Testing nine moments of four fermion modes

The c are fermion operators, and n = c†c. Does any state have these means?
  (a) ⟨n₃⟩ = 0.9, ⟨n₄⟩ = 0.55, ⟨n₁n₃⟩ = 0.45, ⟨n₁n₄⟩ = 0.05, ⟨n₂n₄⟩ = 0.05, ⟨c†₃c₄⟩ = −0.15, ⟨n₁c†₃c₄⟩ = −0.15, ⟨n₄c†₁c₂⟩ = −0.05, ⟨c†₁c†₄c₃c₂⟩ = 0
  (b) ⟨n₃⟩ = 0.86, ⟨n₄⟩ = 0.2, ⟨n₁n₃⟩ = 0.54, ⟨n₁n₄⟩ = 0, ⟨n₂n₄⟩ = 0.04, ⟨c†₃c₄⟩ = −0.32, ⟨n₁c†₃c₄⟩ = −0.1, ⟨n₄c†₁c₂⟩ = −0.1, ⟨c†₁c†₄c₃c₂⟩ = −0.1
  (c) ⟨n₃⟩ = 0.65, ⟨n₄⟩ = 0.75, ⟨n₁n₃⟩ = 0.15, ⟨n₁n₄⟩ = 0.5, ⟨n₂n₄⟩ = 0.1, ⟨c†₃c₄⟩ = 0.2, ⟨n₁c†₃c₄⟩ = −0.1, ⟨n₄c†₁c₂⟩ = −0.4, ⟨c†₁c†₄c₃c₂⟩ = −0.1
  (d) ⟨n₃⟩ = 0.3, ⟨n₄⟩ = 0.8, ⟨n₁n₃⟩ = 0, ⟨n₁n₄⟩ = 0.3, ⟨n₂n₄⟩ = 0.1, ⟨c†₃c₄⟩ = 0.3, ⟨n₁c†₃c₄⟩ = 0, ⟨n₄c†₁c₂⟩ = 0.2, ⟨c†₁c†₄c₃c₂⟩ = −0.2

(a) For A = x₁·c†₁c₃ + x₂·c†₁c₄ + x₃·c†₂c₄ with real x, every state has ⟨A†A⟩ = xᵀMx ≥ 0 (the G condition). Here Mᵢⱼ is the real part of ⟨Oᵢ†Oⱼ⟩, for the operators O in A. The given means are real, so the adjoint of each operator has the same mean:
  M₁₁ = ⟨n₃⟩ − ⟨n₁n₃⟩; M₁₂ = ⟨c†₃c₄⟩ − ⟨n₁c†₃c₄⟩; M₁₃ = −⟨c†₁c†₄c₃c₂⟩
  M₂₂ = ⟨n₄⟩ − ⟨n₁n₄⟩; M₂₃ = −⟨n₄c†₁c₂⟩
  M₃₃ = ⟨n₄⟩ − ⟨n₂n₄⟩
With the given numbers, M = [[0.45, 0, 0], [0, 0.5, 0.05], [0, 0.05, 0.5]]. No principal 2 × 2 minor is negative. Completing squares,
  20xᵀMx = 9x₁² + (1/10)(10x₂ + x₃)² + (99/10)x₃².

No square has a negative coefficient, which proves nothing by itself. But the means are those of 3|1010⟩ − |1001⟩ + |0101⟩ + 3|0011⟩ (created in the order of the modes), of squared norm 20.

(b) With the given numbers, M = [[0.32, −0.22, 0.1], [−0.22, 0.2, 0.1], [0.1, 0.1, 0.16]]. Completing squares,
  50xᵀMx = (1/8)(5x₁ + 5x₂ + 8x₃)² + (1/440)(−113x₁ + 55x₂)² − (888/55)x₁².

The squared forms are independent, so a negative coefficient makes xᵀMx negative for some x, and no state has these means. For example, A = c†₁c₃ + c†₁c₄ − c†₂c₄ demands ⟨n₃⟩ + 2⟨n₄⟩ + 2⟨c†₃c₄⟩ − ⟨n₁n₃⟩ − ⟨n₁n₄⟩ − ⟨n₂n₄⟩ − 2⟨n₁c†₃c₄⟩ + 2⟨n₄c†₁c₂⟩ + 2⟨c†₁c†₄c₃c₂⟩ ≥ 0, but 0.86 + 2·0.2 + 2·(−0.32) − 0.54 − 0.04 − 2·(−0.1) + 2·(−0.1) + 2·(−0.1) = −0.16.

(c) With the given numbers, M = [[0.5, 0.3, 0.1], [0.3, 0.25, 0.4], [0.1, 0.4, 0.65]]. Completing squares,
  20xᵀMx = (2/5)(5x₁ + 3x₂ + x₃)² + (1/35)(7x₂ + 34x₃)² − (143/7)x₃².

No state has these means: A = c†₁c₃ − 2c†₁c₄ + c†₂c₄ demands ⟨n₃⟩ + 5⟨n₄⟩ − 4⟨c†₃c₄⟩ − ⟨n₁n₃⟩ − 4⟨n₁n₄⟩ − ⟨n₂n₄⟩ + 4⟨n₁c†₃c₄⟩ + 4⟨n₄c†₁c₂⟩ − 2⟨c†₁c†₄c₃c₂⟩ ≥ 0, but 0.65 + 5·0.75 − 4·0.2 − 0.15 − 4·0.5 − 0.1 + 4·(−0.1) + 4·(−0.4) − 2·(−0.1) = −0.45.

(d) With the given numbers, M = [[0.3, 0.3, 0.2], [0.3, 0.5, −0.2], [0.2, −0.2, 0.7]]. Completing squares,
  10xᵀMx = (1/3)(3x₁ + 3x₂ + 2x₃)² + 2(x₂ − 2x₃)² − (7/3)x₃².

No state has these means: A = 2c†₁c₃ − 2c†₁c₄ − c†₂c₄ demands 4⟨n₃⟩ + 5⟨n₄⟩ − 8⟨c†₃c₄⟩ − 4⟨n₁n₃⟩ − 4⟨n₁n₄⟩ − ⟨n₂n₄⟩ + 8⟨n₁c†₃c₄⟩ − 4⟨n₄c†₁c₂⟩ + 4⟨c†₁c†₄c₃c₂⟩ ≥ 0, but 4·0.3 + 5·0.8 − 8·0.3 − 4·0.3 − 0.1 − 4·0.2 + 4·(−0.2) = −0.1.